Moment bounds for a ligand-centred triangle of three spin-1 ions

The cluster has eight orbitals and 10 electrons, with model parameters in eV:
- ions A, B and C: orbitals d₁ and d₂ at ε = −2; U = 3, J = 0.5
- ligand L: orbitals x and y at ε = 0; no interaction
Each atom has Σ εᵢnᵢ + U Σ nᵢ↑nᵢ↓, plus Kanamori's (U − 5J/2)nᵢnⱼ − 2J Sᵢ·Sⱼ + J(c†ᵢ↑c†ᵢ↓cⱼ↓cⱼ↑ + h.c.) for each pair of its orbitals. The hopping −t Σσ (c†ᵢσ cⱼσ + h.c.) has t = 0.6 for A(d₁)–L(x); t = −0.3 for B(d₁)–L(x) and C(d₁)–L(x); t = 0.52 for B(d₁)–L(y); t = −0.52 for C(d₁)–L(y).

E(S) is this finite model's lowest energy with total spin S, measured from −7.5 eV, the rounded minimum without hopping. Do high-degree operators on single atoms or bilinears between atoms give the better lower bound?

Bounds are rounded outwards (lower ones down, upper ones up). Gaps and percentages come from the printed numbers, and those marked ≤ are rounded up.

Writing n(s) for n electrons with spin s, the interacting atoms have these lowest energies at and near their fillings:
- A, B and C: 1(1/2) at −2; 2(0) at −1.5; 2(1) at −2.5; 3(1/2) at 0.5

Without hopping, a lowest state has 2(1) on A, 2(1) on B, 2(1) on C and 4(0) on L, at −2.5 − 2.5 − 2.5. With it, numerical eigenvectors give E(0) ≤ −0.35297, E(1) ≤ −0.35099, E(2) ≤ −0.34700 and E(3) ≤ −0.3408. For certified lower bounds we minimize ⟨H⟩ over symmetric moments that make ⟨X†Y⟩ positive semidefinite for X and Y in one list for the whole cluster, in a state annihilated by Σnᵢ − 10, by the total Sᶻ − S and S⁺, and by operators that lead to an impossible sector. The list always has 1, c, c† and the bilinears within each atom.

One route adds the bilinears between atoms, which gives the D, Q and G conditions. The other makes each interacting atom's density matrix positive, and adds the spin-½ parts of its cubic operators c†cc and quintic ones c†c†ccc, with adjoints, in which just one orbital, a hopping one, appears an odd number of times. For example, with A's orbitals numbered in order, the commutator of c₁↑ with that atom's energy is −2c₁↑ + 3n₁↓c₁↑ + 1.5n₂↑c₁↑ + 2n₂↓c₁↑ − 0.5S⁻₂c₁↓ + 0.5c†₁↓c₂↓c₂↑. Spin dressing adds Sᶻc↑ + S⁻c↓, with an ion's spin and another atom's hopping electron.

constraints | moments for each S | seconds | E(0) ≥ | E(1) ≥ | E(2) ≥ | gap/|E(0)|
atomic density matrices | 139, 279, 279 | 0.5 | −0.541 | −0.539 | −0.4470 | 53%
those + cubic | 235, 471, 471 | 1.1 | −0.3661 | −0.3650 | −0.3603 | 3.7%
those + cubic + quintic | 427, 855, 855 | 2.4 | −0.3660 | −0.3648 | −0.3595 | 3.7%
DQG | 340, 822, 822 | 2.8 | −0.3549 | −0.3524 | −0.34701 | 0.55%
DQG + atomic density matrices | 349, 837, 837 | 5.5 | −0.3549 | −0.3523 | −0.34701 | 0.55%
both routes | 589, 1317, 1317 | 8.6 | −0.3547 | −0.3522 | −0.34701 | 0.49%
both + spin dressing | 847, 1863, 1863 | 22 | −0.35327 | −0.35131 | −0.34701 | 0.085%

For the singlet, which hopping takes down to −0.353 eV, the atomic route leaves 6.8 times the gap that DQG does. The trial states put the triplet 1.98 meV above the singlet, and the table proves at least 1.66 meV. These are some uncertified optimal moments for S = 0, each rounded on its own, where a hop is Σσ (c†c + h.c.).

mean of | first row | with cubic | DQG | last row | trial state, symmetrized
electrons in A(d₁) | 1.000 | 1.041 | 1.038 | 1.037 | 1.037
electrons in A(d₂) | 1.060 | 1.000 | 1.000 | 1.000 | 1.000
electrons in B(d₁) | 1.000 | 1.041 | 1.038 | 1.037 | 1.037
electrons in B(d₂) | 1.060 | 1.000 | 1.000 | 1.000 | 1.000
electrons in C(d₁) | 1.000 | 1.041 | 1.038 | 1.037 | 1.037
electrons in C(d₂) | 1.060 | 1.000 | 1.000 | 1.000 | 1.000
electrons in L(x) | 1.910 | 1.939 | 1.944 | 1.944 | 1.944
electrons in L(y) | 1.910 | 1.939 | 1.944 | 1.944 | 1.944
spin squared on A | 1.925 | 1.946 | 1.951 | 1.952 | 1.952
spin squared on B | 1.925 | 1.946 | 1.950 | 1.952 | 1.952
spin squared on C | 1.925 | 1.946 | 1.950 | 1.952 | 1.952
hop A(d₁)–L(x) | 0.600 | 0.412 | 0.389 | 0.385 | 0.385
hop B(d₁)–L(x) | −0.299 | −0.206 | −0.194 | −0.193 | −0.192
hop B(d₁)–L(y) | 0.521 | 0.357 | 0.337 | 0.334 | 0.333
hop C(d₁)–L(x) | −0.299 | −0.206 | −0.194 | −0.193 | −0.192
spin product of A and B | −0.954 | −0.967 | −0.962 | −0.963 | −0.963

Scaling every hopping changes the comparison as follows.

S | factor | E(S) ≤ | with cubic | gap | DQG | gap
0 | 0.25 | −0.022484 | −0.022547 | 0.28% | −0.022493 | ≤0.05%
0 | 0.5 | −0.08956 | −0.09051 | 1.1% | −0.08970 | 0.16%
0 | 2 | −1.3472 | −1.495 | 11% | −1.3704 | 1.7%
0 | 4 | −5.3761 | −5.749 | 6.9% | −5.531 | 2.9%
1 | 0.25 | −0.022476 | −0.022542 | 0.29% | −0.022482 | ≤0.03%
1 | 0.5 | −0.089433 | −0.09042 | 1.1% | −0.089518 | 0.095%
1 | 2 | −1.3273 | −1.481 | 12% | −1.3459 | 1.4%
1 | 4 | −5.3292 | −5.685 | 6.7% | −5.4232 | 1.8%
2 | 0.25 | −0.022458 | −0.022523 | 0.29% | −0.022460 | ≤0.01%
2 | 0.5 | −0.089162 | −0.09013 | 1.1% | −0.089163 | ≤0.01%
2 | 2 | −1.28422 | −1.432 | 12% | −1.28432 | ≤0.01%
2 | 4 | −4.49681 | −4.978 | 11% | −4.49780 | 0.022%